The Neumann gap of a polyomino of 23 squares

A B · · · ·
· C D · · E
F G H I J K
· L M N · ·
O P Q R S T
U V · W · ·

With ∂ψ/∂n = 0 on the boundary of these 23 unit squares, the continuum −∇² has λ₁ = 0. Bound λ₂. Refine the bounds with high-order elements.

Bounds are rounded outwards (lower ones down, upper ones up). Widths come from the printed bounds.

Let m be the mean of ψ on a square. Over adjacent pairs, Σ(m − m′)² ≤ ∫|∇ψ|², and the variance within the squares is at most ∫|∇ψ|²/π². Adding the variances between and within them gives 1/λ₂ ≤ 1/a + 1/π², where a is the gap of the squares' graph Laplacian.

Dropping CG, LM, MN, PQ, QR and UV leaves a tree. Join every pair of squares by its path. By Cauchy–Schwarz, 23/a is at most the largest total length of the paths through one link.

link | smaller side | sizes | each side's summed distances to it | total length
HI | EIJKNRSTW | 9, 14 | 19, 34 | 9×14 + 14×19 + 9×34 = 698
GH | FGLOPUV | 7, 16 | 14, 41 | 7×16 + 16×14 + 7×41 = 623
GL | LOPUV | 5, 18 | 8, 58 | 5×18 + 18×8 + 5×58 = 524
IN | NRSTW | 5, 18 | 8, 54 | 5×18 + 18×8 + 5×54 = 504
LP | OPUV | 4, 19 | 4, 76 | 4×19 + 19×4 + 4×76 = 456
NR | RSTW | 4, 19 | 4, 72 | 4×19 + 19×4 + 4×72 = 440
DH | ABCD | 4, 19 | 6, 52 | 4×19 + 19×6 + 4×52 = 398
CD | ABC | 3, 20 | 3, 71 | 3×20 + 20×3 + 3×71 = 333
IJ | EJK | 3, 20 | 3, 61 | 3×20 + 20×3 + 3×61 = 303
OP | OU | 2, 21 | 1, 96 | 2×21 + 21×1 + 2×96 = 255
RS | ST | 2, 21 | 1, 92 | 2×21 + 21×1 + 2×92 = 247
BC | AB | 2, 21 | 1, 91 | 2×21 + 21×1 + 2×91 = 245
JK | EK | 2, 21 | 1, 81 | 2×21 + 21×1 + 2×81 = 225
HM | MQ | 2, 21 | 1, 59 | 2×21 + 21×1 + 2×59 = 181
OU | U | 1, 22 | 0, 117 | 22 + 117 = 139
ST | T | 1, 22 | 0, 113 | 22 + 113 = 135
AB | A | 1, 22 | 0, 112 | 22 + 112 = 134
EK | E | 1, 22 | 0, 102 | 22 + 102 = 124
PV | V | 1, 22 | 0, 98 | 22 + 98 = 120
RW | W | 1, 22 | 0, 94 | 22 + 94 = 116
MQ | Q | 1, 22 | 0, 80 | 22 + 80 = 102
FG | F | 1, 22 | 0, 70 | 22 + 70 = 92

So a ≥ 23/698 and λ₂ ≥ 0.0328. The full Laplacian has the diagonal (1, 2, 3, 2, 1, 1, 4, 4, 3, 2, 2, 3, 4, 3, 2, 4, 3, 4, 2, 1, 2, 2, 1). With 0.151 taken off it, the pivots are 0.849, 0.671, 1.36, 1.11, 0.849, 0.849, 1.45, 1.05, 1.89, 1.32, −0.086, 2.25, 3.54, 3.21, 1.85, 2.70, 2.07, 3.16, 1.53, 0.196, 1.17, 0.049, 0.038. Only K's is negative, so a > 0.151 and λ₂ ≥ 0.148. From above, try a bilinear ψ with these corner values:

−4 −4 −4  ·  ·  ·  ·
−4 −4 −3 −2  · 24 23
−4 −3 −2  1 10 20 23
−4 −4 −2  1  7 18 22
−7 −6 −4 −1 −1 −2 −2
−8 −7 −5 −3 −2 −2 −2
−8 −7 −7 −3 −3  ·  ·

Summed from A to W, ∫|∇ψ|² = (0 + 4 + 12 + 52 + 46 + 4 + 16 + 54 + 360 + 700 + 88 + 48 + 78 + 240 + 12 + 30 + 52 + 16 + 4 + 0 + 6 + 16 + 4)/6 = 307, ∫ψ² = (576 + 508 + 330 + 106 + 18244 + 508 + 280 + 36 + 990 + 7156 + 15544 + 600 + 120 + 192 + 1770 + 1104 + 406 + 118 + 112 + 144 + 2028 + 1528 + 274)/36 = 8779/6 and ∫ψ = 1/2. Without its mean, ψ gives λ₂ ≤ 0.210. On triangles of diameter h, Crouzeix–Raviart elements with Liu's correction, and conforming linear ones, give these lower and upper bounds:

h | edges | lower | upper | width/upper | time
1 | 156 | 0.165 | 0.210 | 21% | 10 ms
1/2 | 588 | 0.176 | 0.194 | 9.3% | 20 ms
1/4 | 2280 | 0.1811 | 0.1878 | 3.6% | 50 ms
1/8 | 8976 | 0.1830 | 0.1857 | 1.5% | 0.5 s (also bounding λ₃ to λ₆)

The finest mesh also proves λ₃ ≥ ρ = 0.208. For a normalized trial state u of energy Λ < ρ and a field σ with div σ = −Λu and σ·n = 0 on the walls, let η² = ∫|σ − ∇u|². Lehmann–Goerisch gives 1/λ₂ ≤ 1/Λ + ρη²/(Λ²(ρ − Λ)).

degree | triangles | η² | lower | upper Λ | width/upper | time
2 | 92 | 0.0051 | 0.146 | 0.188 | 22% | 20 ms
3 | 380, graded | 6.8×10⁻⁵ | 0.18378 | 0.184383 | 0.33% | 60 ms
4 | 668, graded | 1.83×10⁻⁶ | 0.184319 | 0.184336 | 0.0092% | 0.2 s